Zero-energy scattering off a soft barrier

(a) In three dimensions H = −∇² + V (ħ²/2m = 1), with V = 80 − 40r for r < 1 and V = 0 beyond. The regular zero-energy solution with ℓ = 0 has the radial part 1 − a/r outside. Enclose a.
(b) The regular zero-energy solution with ℓ = 1 has the radial part r(1 − a/r³) outside. The rest is as in (a).
(c) The regular zero-energy solution with ℓ = 2 has the radial part r²(1 − a/r⁵) outside. The rest is as in (a).

Bounds are rounded outwards (lower ones down, upper ones up). Gaps and percentages come from the rounded numbers as printed.

(a) Write that part as f. Then f + Kf = 1, where K takes each rⁿ in Vf to (n + 3 − rⁿ⁺²)/((n + 2)(n + 3)). K is positive for the product (f, g) = ∫Vfg r²dr, and a = (1, (1 + K)⁻¹1). The Born terms are mₖ = (1, Kᵏ1).

m₀ = (1, 1) = 80/3 − 10 = 50/3. As K ≥ 0, a ≤ 50/3 < 16.667.

K1 = 80/3 − 40r²/3 + 10r³/3, so m₁ = (1, K1) = 6400/9 − 800/3 − 640/3 + 400/3 − 400/21 = 21760/63. Schwinger's a ≥ 2(1, g) − (g, (1 + K)g) with constant g gives a ≥ m₀²/(m₀ + m₁) = (50/3)²/(22810/63) = 1750/2281 > 0.767.

m₂ = (K1, K1) = 512000/27 − 64000/9 − 102400/9 + 64000/9 + 64000/63 − 16000/9 + 40000/81 − 400/9 = 4123600/567. The same step on m₀ − a = (1, K(1 + K)⁻¹1) gives a ≤ m₀ − m₁²/(m₁ + m₂) = 50/3 − (21760/63)²/(4319440/567) < 1.007.

So 0.767 ≤ a ≤ 1.007, a gap of 28% of a itself. Numerically (uncertified) a ≈ 0.8474. On the same scale the lower bound misses it by 9.5%, and the upper bounds 16.667 and 1.007 by 1867% and 19%. The partial sums of the Born series Σ(−1)ᵏmₖ are 16.7, −329 and 6944, and it diverges, since its terms have begun to grow.

(b) Write that part as rf. Then f + Kf = 1, where K takes each rⁿ in Vf to ((n + 5)/3 − rⁿ⁺²)/((n + 2)(n + 5)). K is positive for the product (f, g) = (1/3)∫Vfg r⁴dr, and a = (1, (1 + K)⁻¹1).

m₀ = (1, 1) = 16/3 − 20/9 = 28/9. As K ≥ 0, a ≤ 28/9 < 3.112.

K1 = 80/9 − 8r² + 20r³/9, so m₁ = (1, K1) = 1280/27 − 1600/81 − 640/21 + 560/27 − 800/243 = 24880/1701. Schwinger's a ≥ 2(1, g) − (g, (1 + K)g) with constant g gives a ≥ m₀²/(m₀ + m₁) = (28/9)²/(30172/1701) = 4116/7543 > 0.545.

m₂ = (K1, K1) = 102400/243 − 128000/729 − 102400/189 + 89600/243 + 286720/2187 − 4864/27 + 147200/2673 − 4000/729 = 12339872/168399. The same step on m₀ − a = (1, K(1 + K)⁻¹1) gives a ≤ m₀ − m₁²/(m₁ + m₂) = 28/9 − (24880/1701)²/(14802992/168399) < 0.678.

So 0.545 ≤ a ≤ 0.678, a gap of 22% of a itself. Numerically (uncertified) a ≈ 0.6117. On the same scale the lower bound misses it by 11%, and the upper bounds 3.112 and 0.678 by 409% and 11%. The partial sums of the Born series Σ(−1)ᵏmₖ are 3.11, −11.5 and 61.8, and it diverges, since its terms have begun to grow.

(c) Write that part as r²f. Then f + Kf = 1, where K takes each rⁿ in Vf to ((n + 7)/5 − rⁿ⁺²)/((n + 2)(n + 7)). K is positive for the product (f, g) = (1/5)∫Vfg r⁶dr, and a = (1, (1 + K)⁻¹1).

m₀ = (1, 1) = 16/7 − 1 = 9/7. As K ≥ 0, a ≤ 9/7 < 1.286.

K1 = 16/3 − 40r²/7 + 5r³/3, so m₁ = (1, K1) = 256/21 − 16/3 − 640/63 + 152/21 − 40/33 = 1888/693. Schwinger's a ≥ 2(1, g) − (g, (1 + K)g) with constant g gives a ≥ m₀²/(m₀ + m₁) = (9/7)²/(397/99) = 8019/19453 > 0.412.

m₂ = (K1, K1) = 4096/63 − 256/9 − 20480/189 + 4864/63 + 167680/4851 − 20800/441 + 12400/819 − 100/63 = 1205444/189189. The same step on m₀ − a = (1, K(1 + K)⁻¹1) gives a ≤ m₀ − m₁²/(m₁ + m₂) = 9/7 − (1888/693)²/(1720868/189189) < 0.470.

So 0.412 ≤ a ≤ 0.470, a gap of 13% of a itself. Numerically (uncertified) a ≈ 0.4478. On the same scale the lower bound misses it by 8.0%, and the upper bounds 1.286 and 0.470 by 187% and 5.0%. The partial sums of the Born series Σ(−1)ᵏmₖ are 1.29, −1.44 and 4.93, and it diverges, since its terms have begun to grow.